A ladder of bounds on the lowest ¹Σ⁺, ³Σ⁺ and ³Π levels of BeH₃⁵⁺ (line, R = 1.25 bohr)

Two electrons move in the continuum around fixed nuclei: Be, H(1), H(2) and H(3) lie on a line in that order, with spacing R, where R = 1.25. In atomic units Ĥ = h₁ + h₂ + 1/r₁₂, with h = −∇²/2 − 4/r_Be − 1/r_H(1) − 1/r_H(2) − 1/r_H(3). Energies omit the nuclear repulsion, 2·1/1.25 + 4/1.25 + 1/2.5 + 4/2.5 + 4/3.75 ≈ 7.867. The point group is C∞v, of whose rotations about the z axis only multiples of 45° are used to sort the states. In each of the sectors ¹Σ⁺ (totally symmetric), ³Σ⁺ and ³Π (transforming like x), the levels are E₀ ≤ E₁ ≤ …, with each multiplet counted once. Enclose E₀.

Bounds are rounded outwards (lower ones and ρ down, upper ones up). Percentage gaps come from the printed numbers.

The simplest bound unites the centres. With the hydrogen-like g_A = −∇²/2 − 7/r_A, h = (4/7)g_Be + (1/7)g_H(1) + (1/7)g_H(2) + (1/7)g_H(3), so dropping the repulsion and filling each g's shells gives at least −49 for singlets (1s²) and −30.625 for triplets (1s 2s). The states of h below −1.52 are counted by the eigenvalues above 1 of its Birman–Schwinger kernel. Expanding that in 1540 Sturmians, with a bound on the rest, shows that eigenvalue number 19 is at most 0.958, so there are only 18: 8×σ + 4×π + δ. Gaussian orbitals |i⟩ approximate those, and 4×σ + 2×π more allow for correlation. Bounds on their residuals prove h ≥ Σ eᵢ|i⟩⟨i| − 1.52(1 − P), where P projects on all 26. These are the main ones used below, with their radius about the centre of charge, their mean inverse distance from each kind of centre (which shows where they sit) and their e:

orbital | √⟨r²⟩ | ⟨1/r_Be⟩ | ⟨1/r_H(1)⟩ | ⟨1/r_H(2)⟩ | ⟨1/r_H(3)⟩ | e
1σ | 1.14 | 3.99 | 0.81 | 0.40 | 0.27 | −9.476
2σ | 1.01 | 0.93 | 1.55 | 0.77 | 0.40 | −4.305
1π | 1.52 | 1.03 | 0.73 | 0.42 | 0.28 | −3.347
3σ | 1.87 | 0.58 | 0.74 | 1.22 | 0.79 | −3.183
4σ | 2.1 | 1.04 | 0.52 | 0.36 | 0.26 | −3.028
2π | 2.0 | 0.55 | 0.63 | 0.60 | 0.41 | −2.293
5σ | 2.4 | 0.55 | 0.70 | 0.66 | 0.80 | −2.280
3π | 2.9 | 0.50 | 0.45 | 0.32 | 0.25 | −1.768
4π | 2.8 | 0.43 | 0.43 | 0.48 | 0.46 | −1.621

¹Σ⁺ has 12·13/2 (σ⊗σ) + 6·7/2 (π⊗π) + 1·2/2 (δ⊗δ) = 100 configurations. ³Σ⁺ has 12·11/2 (σ⊗σ) + 6·5/2 (π⊗π) = 81 configurations. ³Π has 12·6 (σ⊗π) + 6·1 (π⊗δ) = 78 configurations. Without repulsion a configuration has its bare energy, the sum of its e. A state with an electron outside P is only known to lie above −9.476 − 1.52 = −10.996, a ceiling on every bound from these orbitals. Bazley's projection restores part of the repulsion: by Cauchy–Schwarz, 1/r₁₂ is at least the operator that is (Q r₁₂ Q)⁻¹ on a set Q of configurations and 0 elsewhere, so that replacement lowers every level.

Alone in Q, a configuration is lifted by 1/⟨r₁₂⟩, which is less than its true ⟨1/r₁₂⟩, while the others stay at their bare energies. The lowest few are:

sector | configuration | bare | ⟨r₁₂⟩ | bare + 1/⟨r₁₂⟩ | ⟨1/r₁₂⟩
¹Σ⁺ | (1σ)² | −9.476 − 9.476 = −18.952 | 0.5485 | −17.13 | 2.49
¹Σ⁺ | 1σ 2σ | −9.476 − 4.305 = −13.781 | 1.435 | −13.08 | 0.932
¹Σ⁺ | 1σ 3σ | −9.476 − 3.183 = −12.659 | 2.459 | −12.25 | 0.594
¹Σ⁺ | 1σ 4σ | −9.476 − 3.028 = −12.504 | 1.438 | −11.81 | 0.992
³Σ⁺ | 1σ 2σ | −9.476 − 4.305 = −13.781 | 1.482 | −13.11 | 0.800
³Σ⁺ | 1σ 3σ | −9.476 − 3.183 = −12.659 | 2.483 | −12.26 | 0.533
³Σ⁺ | 1σ 4σ | −9.476 − 3.028 = −12.504 | 1.472 | −11.82 | 0.817
³Σ⁺ | 1σ 5σ | −9.476 − 2.280 = −11.756 | 2.682 | −11.38 | 0.519
³Π | 1σ 1π | −9.476 − 3.347 = −12.823 | 1.294 | −12.05 | 0.931
³Π | 1σ 2π | −9.476 − 2.293 = −11.769 | 2.312 | −11.34 | 0.531
³Π | 1σ 3π | −9.476 − 1.768 = −11.244 | 2.578 | −10.86 | 0.486
³Π | 1σ 4π | −9.476 − 1.621 = −11.097 | 3.125 | −10.78 | 0.412

With Q made of all configurations of the lowest orbitals (42 s in all), each sector's first two levels are bounded as follows:

orbitals | size of Q in ¹Σ⁺ | E₀ ≥ | E₁ ≥ | size of Q in ³Σ⁺ | E₀ ≥ | E₁ ≥ | size of Q in ³Π | E₀ ≥ | E₁ ≥
1 | 1 | −17.129 | −13.781 | 0 | −13.781 | −12.659 | 0 | −12.823 | −11.769
2 | 3 | −17.109 | −13.069 | 1 | −13.107 | −12.659 | 0 | −12.823 | −11.769
4 | 4 | −17.105 | −13.067 | 1 | −13.107 | −12.659 | 2 | −12.050 | −11.769
5 | 7 | −17.100 | −13.041 | 3 | −13.085 | −12.504 | 3 | −12.050 | −11.769
8 | 13 | −17.062 | −13.039 | 7 | −13.082 | −12.216 | 8 | −12.037 | −11.312
12 | 25 | −17.052 | −13.027 | 16 | −13.072 | −12.188 | 14 | −12.035 | −11.311
18 | 47 | −17.042 | −13.025 | 34 | −13.071 | −12.187 | 36 | −12.018 | −11.300
22 | 71 | −16.988 | −12.997 | 55 | −13.054 | −12.170 | 55 | −12.012 | −11.286
26 | 100 | −16.832 | −12.984 | 81 | −13.046 | −12.164 | 78 | −11.980 | −11.277

For a normalized ψ of K symmetrized correlated Gaussians, λ = ⟨Ĥ⟩ is an upper bound and r = (Ĥ − λ)ψ is the residual. If λ < ρ ≤ E₁, then (Ĥ − E₀)(Ĥ − ρ) ≥ 0, which gives Temple's E₀ ≥ λ − ‖r‖²/(ρ − λ). Even with half its kinetic energy, h is certified to stay above −19.8. So with T the electrons' kinetic energy and any s > 0, Ĥ + c ≥ (T + s)/2 for c = 39.6 + s/2. Dividing the product by Ĥ + c discounts the residual's short wavelengths, and gives the weighted bound E₀ ≥ λ − μ(ρ + c)/(ρ − λ) for a certified μ ≥ 2⟨r|(T + s)⁻¹|r⟩. Both norms are rounded up far enough to cover the rounding of λ.

¹Σ⁺ has ρ = −12.984, s = 10 and c = 44.6:

K | λ | ‖r‖² | μ | Temple's bound | weighted bound | seconds
2 | −16.268 | 119 | 0.714 | −52.6 | −23.142 | 0.05
4 | −16.517 | 83.2 | 0.204 | −40.1 | −18.343 | 0.1
8 | −16.598 | 39.6 | 0.0286 | −27.6 | −16.849 | 0.2
16 | −16.6104 | 18.9 | 0.00464 | −21.83 | −16.6509 | 0.5
32 | −16.61227 | 6.63 | 0.000439 | −18.44 | −16.61610 | 1.1
64 | −16.612447 | 2.46 | 3.12×10⁻⁵ | −17.291 | −16.612719 | 3.4
128 | −16.6124582 | 1.24 | 2.08×10⁻⁶ | −16.955 | −16.6124764 | 13

In the last row ρ − λ = 3.6284582, so the weighted bound subtracts 2.08×10⁻⁶·31.616/3.6284582 ≤ 0.0000182.

³Σ⁺ has ρ = −12.164, s = 10 and c = 44.6:

K | λ | ‖r‖² | μ | Temple's bound | weighted bound | seconds
4 | −12.878 | 53.4 | 0.196 | −87.7 | −21.782 | 0.1
8 | −12.967 | 36.1 | 0.0890 | −58.0 | −16.563 | 0.2
16 | −13.018 | 24.4 | 0.0314 | −41.6 | −14.211 | 0.5
32 | −13.033 | 12.9 | 0.00651 | −27.9 | −13.276 | 1.6
64 | −13.0361 | 5.26 | 0.000744 | −19.07 | −13.0638 | 3.9
128 | −13.03640 | 1.84 | 6.44×10⁻⁵ | −15.15 | −13.03880 | 12
256 | −13.036427 | 0.978 | 8.67×10⁻⁶ | −14.16 | −13.036750 | 44

In the last row ρ − λ = 0.872427, so the weighted bound subtracts 8.67×10⁻⁶·32.436/0.872427 ≤ 0.000323.

³Π has ρ = −11.277, s = 10 and c = 44.6 (its Gaussians also reach ³Φ, which Bazley's bound puts above −10.996):

K | λ | ‖r‖² | μ | Temple's bound | weighted bound | seconds
4 | −11.859 | 52.0 | 0.157 | −101.3 | −20.849 | 0.3
8 | −11.932 | 27.7 | 0.0386 | −54.3 | −13.896 | 0.5
16 | −11.954 | 17.5 | 0.0107 | −37.9 | −12.481 | 1.3
32 | −11.9598 | 7.75 | 0.00161 | −23.4 | −12.0384 | 3.3
64 | −11.9605 | 3.71 | 0.000259 | −17.39 | −11.9732 | 6.8
128 | −11.96059 | 1.47 | 5.99×10⁻⁵ | −14.12 | −11.96351 | 21
256 | −11.960608 | 1.26 | 1.83×10⁻⁵ | −13.81 | −11.961501 | 74

In the last row ρ − λ = 0.683608, so the weighted bound subtracts 1.83×10⁻⁵·33.323/0.683608 ≤ 0.000893.

Here are the lower bounds together. In brackets is each one's gap to the best upper bound, relative to the ionization energy (the ion's ground energy, from a separate trial function, less this level's upper bound: −9.474 + 16.612 = 7.138 for ¹Σ⁺, −9.474 + 13.036 = 3.562 for ³Σ⁺, −9.474 + 11.960 = 2.486 for ³Π).

method | ¹Σ⁺ | ³Σ⁺ | ³Π
united centres | −49 (454%) | −30.625 (494%) | −30.625 (751%)
bare | −18.952 (33%) | −13.781 (21%) | −12.823 (35%)
Bazley, one configuration | −17.129 (7.2%) | −13.107 (2.0%) | −12.051 (3.6%)
Bazley, 26 orbitals | −16.832 (3.1%) | −13.046 (0.27%) | −11.980 (0.78%)
Temple | −16.955 (4.8%) | −14.16 (32%) | −13.81 (74%)
weighted | −16.6124764 (0.00025%) | −13.036750 (0.0091%) | −11.961501 (0.036%)
E₀ ∈ | [−16.6124764, −16.6124582] | [−13.036750, −13.036427] | [−11.961501, −11.960608]

³Σ⁺ − ¹Σ⁺ is in [3.5757082, 3.5760494], and the first row whose bound on ³Σ⁺ proves that order is "bare". ³Π − ¹Σ⁺ is in [4.6509572, 4.6518684], and the first row whose bound on ³Π proves that order is "bare". Adding at least 7.866 for the centres puts ¹Σ⁺ above −8.747, at least 4.850 above separated ground-state Be²⁺ + H⁺ + H⁺ + H⁺ (at most −(4 − 5/16)² ≤ −13.597, by a screened 1s² trial function). Adding at least 7.866 for the centres puts ³Σ⁺ above −5.171, at least 3.329 above separated ground-state Be³⁺ + H + H⁺ + H⁺ (−8 − 1/2 = −8.5). The lowest triplet is ³Σ⁺, as the same methods give ³Π ≥ −11.961501 and at least −10.996 in every other sector. The last trial functions have these means, which are not bounds (Σ runs over the electrons, and equivalent centres are averaged):

state | kinetic energy | r₁₂ | 1/r₁₂ | Σ1/r_Be | Σ1/r_H(1) | Σ1/r_H(2) | Σ1/r_H(3)
¹Σ⁺ | 13.588 | 0.623 | 2.180 | 7.349 | 1.640 | 0.809 | 0.537
³Σ⁺ | 9.584 | 1.73 | 0.684 | 4.751 | 2.249 | 1.324 | 0.727
³Π | 9.442 | 1.54 | 0.785 | 4.813 | 1.522 | 0.848 | 0.564